BeB⁸⁺ at a bond length of 3, 4fδ state: a lower bound for an excited state, by cutting at its nodes

An electron moves around two fixed nuclei on the z axis: A, of charge 5, at z = −1.5, and B, of charge 4, at z = 1.5. The boron nucleus is A, not B. The electron's distances are a from A and b from B. In atomic units, without the constant Coulomb energy between A and B,
  H = −∇²/2 + V, with V = −5/a − 4/b.
Use the prolate spheroidal coordinates λ = (a + b)/3 and μ = (a − b)/3, and let p = λ² − μ², so that λ ≥ 1, −1 ≤ μ ≤ 1 and V = 2μ/(3p) − 6λ/p. The eigenfunctions with angular momentum 2 about the axis can be taken to be (x + iy)² times a function of λ times a function of μ. E is the energy of the one with no nodes in λ and one node in μ, named here by its united-atom limit. Numerically, E ≈ −2.23881 (computed). The task is to prove E ≥ −2.24 without a basis set.

With the factor (x + iy)² taken out, 4.5p(H + 2.24) acts as the sum of
  L = −(λ² − 1)∂²/∂λ² − 6λ∂/∂λ + 10.08λ² − 27λ and
  M = −(1 − μ²)∂²/∂μ² + 6μ∂/∂μ + 3μ − 10.08μ².
Let F be L's eigenvalue with no nodes, and G be M's with one node. If −2.24 is replaced by a higher energy, F + G falls, because p > 0, and it vanishes at E. So the claim is that F + G ≥ 0. Numerically F ≈ −2.5678 and G ≈ 2.5812, so the two lower bounds can afford to lose 0.0134 between them.

To bound an eigenvalue with n nodes, cut the range at any n points. Vanishing there is n conditions, so by the min–max principle the eigenvalue is at least the lowest of the pieces' own lowest eigenvalues, for functions that vanish at the cuts. Nothing is lost if the cuts are at the true nodes. By Barta's inequality, a piece's lowest eigenvalue is at least the infimum of w = Lφ/φ, or Mφ/φ, for any smooth φ that is positive inside it. Take φ to be exp(−S) times a factor that vanishes at the cuts, with separate coefficients in S on each piece. Each round works on one variable, and first tries moving its cuts, if any are free to move. If there are none, or that wins back too little of the loss, it adds a term instead. The terms to try are drawn at random from a short list, with some constants sized from the computed mean of λ. They are judged by the total over the pieces, since moving the cuts can share out a gain. Optimized values are only computed. The losses come from the printed numbers, as does the final percentage, which is rounded up.

λ needs no cut.
On λ ≥ 1, with φ = exp(−αλ),
  w = −α²(λ² − 1) + (6α − 27)λ + 10.08λ².
The best choice is α ≈ 2.61, for which inf w ≈ −3.03.

First cut μ at the node of the united atom's spherical harmonic, μ = 0.
On −1 ≤ μ ≤ 0, with φ = −μ exp(−αμ),
  w = 2α(1 − μ²)/μ + 6 − α²(1 − μ²) + (3 − 6α)μ − 10.08μ².
The best choice is α ≈ 0.000, for which inf w ≈ −7.1.
On 0 ≤ μ ≤ 1, with φ = μ exp(−αμ),
  w = 2α(1 − μ²)/μ + 6 − α²(1 − μ²) + (3 − 6α)μ − 10.08μ².
The best choice is α ≈ 0.000, for which inf w ≈ −1.1.

Round 1. The bounds lose 0.46 on F and 9.7 on G, so work on G. The lowest piece is −1 ≤ μ ≤ 0. A piece's level rises as it shrinks, so adjust the cut numerically, towards equal bounds. Rounded, the new cut is at μ = −0.1, and inf w on the pieces is −4.6 and −3.4.

Round 2. The bounds lose 0.46 on F and 7.2 on G, so work on G. An attempt to move the cut gains little. The piece whose bound is furthest below its own computed level is −0.1 ≤ μ ≤ 1, where the best S is about 0.304μ, for which w is 6.0, 5.7, 3.8, 1.5 and −1.6 at μ = 0, 0.2, 0.5, 0.7 and 0.9. Try another term in S:
  term | inf w on each piece
  ln(1 + μ²) | 0.85, 2.42
  μ⁶ | −0.24, 1.11
  μ² | 1.38, 3.25
  ln(2 − μ) | 1.47, 2.95
  μ³ | 0.91, 2.46
Keep μ², which has the highest total, so that S = αμ + βμ².

Round 3. The bounds lose 0.46 on F and 1.2 on G, so work on G. The lowest piece is −1 ≤ μ ≤ −0.1. A piece's level rises as it shrinks, so adjust the cut numerically, towards equal bounds. Rounded, the new cut is at μ = −0.194, and inf w on the pieces is 2.548 and 2.544.

Round 4. The bounds lose 0.46 on F and 0.037 on G, so work on F. The best S is about 2.6λ, for which w is −1.76, −2.87, −1.90, 17.44 and 132.25 at λ = 1.1, 1.5, 2.3, 4.2 and 8.1. Try another term in S:
  term | inf w
  ln(1 + λ) | −2.633
  1/(3 + λ) | −2.624
  ln(λ) | −2.635
  1/(1 + λ) | −2.611
  ln(3 + λ) | −2.795
Keep 1/(1 + λ), so that S = αλ + β/(1 + λ).

Round 5. The bounds lose 0.043 on F and 0.037 on G, so work on F. The best S is about 2.9198λ + 2.14/(1 + λ), for which w is −2.583, −2.585, −2.500, 2.229 and 42.554 at λ = 1.1, 1.5, 2.3, 4.2 and 8.1. Try another term in S:
  term | inf w
  ln(λ) | −2.5826
  λ³ | not tried, as it would send w to −∞ for large λ
  1/(3 + λ) | −2.5688
Keep 1/(3 + λ), so that S = αλ + β/(1 + λ) + γ/(3 + λ).

Round 6. The bounds lose 0.0010 on F and 0.037 on G, so work on G. An attempt to move the cut gains little. The piece whose bound is furthest below its own computed level is −1 ≤ μ ≤ −0.194, where the best S is about 0.4064μ − 0.511μ², for which w is 2.827, 2.570, 2.575, 2.711 and 2.859 at μ = −0.96, −0.78, −0.6, −0.42 and −0.26. Try another term in S:
  term | inf w on each piece
  μ⁴ | 2.5988, 2.5631
  ln(2 + μ) | 2.5950, 2.5538
  1/(2 + μ) | 2.5903, 2.5529
Keep μ⁴, which has the highest total, so that S = αμ + βμ² + γμ⁴.

Round 7. The bounds lose 0.0010 on F and 0.018 on G, so work on G. The lowest piece is −0.194 ≤ μ ≤ 1. A piece's level rises as it shrinks, so adjust the cut numerically, towards equal bounds. Rounded, the new cut is at μ = −0.1923, and inf w on the pieces is 2.5751 and 2.5745.

The bounds are now about −2.5688 and 2.5745, whose sum is safely positive. So it is enough to prove F ≥ −2.572 and G ≥ 2.572. On each piece, try subsets of the terms, and keep the fewest that leave room for rounding. Round their coefficients one at a time, optimizing the rest again. With these rounded coefficients, each piece's inequality is one for a polynomial on an interval, and is proved by Bernstein subdivision:
  λ ≥ 1: φ = exp(−S) with S = 3.065λ + 1.19/(1 + λ) + 6/(3 + λ) gives w ≥ −2.572
  −1 ≤ μ ≤ −0.1923: φ = (−0.1923 − μ) exp(−S) with S = 0.385μ − 0.557μ² + 0.032μ⁴ gives w ≥ 2.572
  −0.1923 ≤ μ ≤ 1: φ = (0.1923 + μ) exp(−S) with S = 0.388μ − 0.62μ² + 0.02μ⁴ gives w ≥ 2.572
Hence F + G ≥ 0, and E ≥ −2.24, which is within 0.054% of the computed E.